The order of the low levels of Li₂H⁵⁺ (line, R = 2 bohr)

Two electrons move in the continuum around fixed nuclei: Li(1), Li(2) and H lie on a line in that order, with spacing R, where R = 2. In atomic units Ĥ = h₁ + h₂ + 1/r₁₂, with h = −∇²/2 − 3/r_Li(1) − 3/r_Li(2) − 1/r_H. Energies omit the nuclear repulsion, 3/2 + 9/2 + 3/4 = 6.75. The point group is C∞v, of whose rotations about the z axis only multiples of 45° are used to sort the states. Levels are numbered 1¹Σ⁺, 2¹Σ⁺, … in each sector. How much of their order can be proved?

Bounds are rounded outwards (lower ones down, upper ones up). Gaps come from the printed numbers.

The states of h below −1.52 are counted by the eigenvalues above 1 of its Birman–Schwinger kernel. Expanding that in 1518 Sturmians, with a bound on the rest, shows that eigenvalue number 19 is at most 0.96, so there are only 18: 8×σ + 4×π + δ. Gaussian orbitals |i⟩ approximate those, and 2×π + 5×σ more allow for correlation. Bounds on their residuals prove h ≥ Σ eᵢ|i⟩⟨i| − 1.52(1 − P), where P projects on all 27. These are the main ones used below, with their radius about the centre of charge, their mean inverse distance from each kind of centre (which shows where they sit) and their e:

orbital | √⟨r²⟩ | ⟨1/r_Li(1)⟩ | ⟨1/r_Li(2)⟩ | ⟨1/r_H⟩ | e
1σ | 0.879 | 0.75 | 2.71 | 0.47 | −6.538
2σ | 1.45 | 2.75 | 0.81 | 0.28 | −6.236
3σ | 1.42 | 0.85 | 0.91 | 0.47 | −3.195
1π | 1.57 | 0.63 | 0.76 | 0.36 | −3.016
4σ | 2.1 | 0.40 | 0.85 | 0.83 | −2.854

Without repulsion a configuration has its bare energy, the sum of its e. A state with an electron outside P is only known to lie above −6.538 − 1.52 = −8.058, a ceiling on every bound from these orbitals. Bazley's projection restores part of the repulsion: by Cauchy–Schwarz, 1/r₁₂ is at least the operator that is (Q r₁₂ Q)⁻¹ on a set Q of configurations and 0 elsewhere, so that replacement lowers every level. Here Q holds all 729 products, and the true Ĥ in the same space gives upper bounds (19 s). Each gap is relative to the level's distance below the one-electron ion at −6.536.

level | leading configuration (uncertified) | its bare energy | lower | upper | gap
1¹Σ⁺ | 1σ 2σ 57% | −6.538 − 6.236 = −12.774 | −12.296 | −12.284 | 0.21%
1³Σ⁺ | 1σ 2σ over 99% | −6.538 − 6.236 = −12.774 | −12.262 | −12.254 | 0.14%
2¹Σ⁺ | (1σ)² 65% | −6.538 − 6.538 = −13.076 | −11.412 | −11.254 | 3.3%
3¹Σ⁺ | (2σ)² 84% | −6.236 − 6.236 = −12.472 | −10.959 | −10.792 | 3.9%
2³Σ⁺ | 1σ 3σ 85% | −6.538 − 3.195 = −9.733 | −9.051 | −9.032 | 0.76%
4¹Σ⁺ | 1σ 3σ 49% | −6.538 − 3.195 = −9.733 | −8.973 | −8.940 | 1.4%
1³Π | 1σ 1π 93% | −6.538 − 3.016 = −9.554 | −8.943 | −8.926 | 0.71%
3³Σ⁺ | 1σ 4σ 37% | −6.538 − 2.854 = −9.392 | −8.900 | −8.887 | 0.55%
1¹Π | 1σ 1π 90% | −6.538 − 3.016 = −9.554 | −8.900 | −8.873 | 1.2%
5¹Σ⁺ | 1σ 3σ 41% | −6.538 − 3.195 = −9.733 | −8.855 | −8.817 | 1.7%
4³Σ⁺ | 1σ 4σ 53% | −6.538 − 2.854 = −9.392 | −8.779 | −8.761 | 0.81%

The same calculation puts every other level at −8.709 or above, so exactly 5·1 + 1·2 + 4·3 + 1·6 = 25 states lie lower, counting each level's spin and spatial degeneracy. The proved order is 1¹Σ⁺ < 1³Σ⁺ < 2¹Σ⁺ < 3¹Σ⁺ < 2³Σ⁺ < {4¹Σ⁺, 1³Π} < {3³Σ⁺, 1¹Π} < 5¹Σ⁺ < 4³Σ⁺, with overlapping enclosures in braces. Repulsion puts 1³Σ⁺ below 2¹Σ⁺, although 1σ 2σ starts 0.302 above (1σ)².

Separate Temple–Lehmann bounds with correlated Gaussians narrow 1¹Σ⁺ to [−12.2855889, −12.2855351], 1³Σ⁺ to [−12.25518697, −12.25517952] and 1³Π to [−8.93472, −8.92935]. That sharpens the order to 1¹Σ⁺ < 1³Σ⁺ < 2¹Σ⁺ < 3¹Σ⁺ < 2³Σ⁺ < 4¹Σ⁺ < 1³Π < {3³Σ⁺, 1¹Π} < 5¹Σ⁺ < 4³Σ⁺.

Where one configuration makes up at least half of both a triplet and a singlet of the same symmetry, the best of these enclosures test Hund's rule. The means are those of the pure configuration in each spin:

configuration | levels | ⟨r₁₂⟩ | ⟨1/r₁₂⟩ | singlet − triplet | lower level
1σ 2σ | 1³Σ⁺, 1¹Σ⁺ | 2.04, 1.54 | 0.519, 1.04 | [−0.03040938, −0.03034813] | singlet
1σ 1π | 1³Π, 1¹Π | 1.75, 1.64 | 0.680, 0.785 | [0.02935, 0.06172] | triplet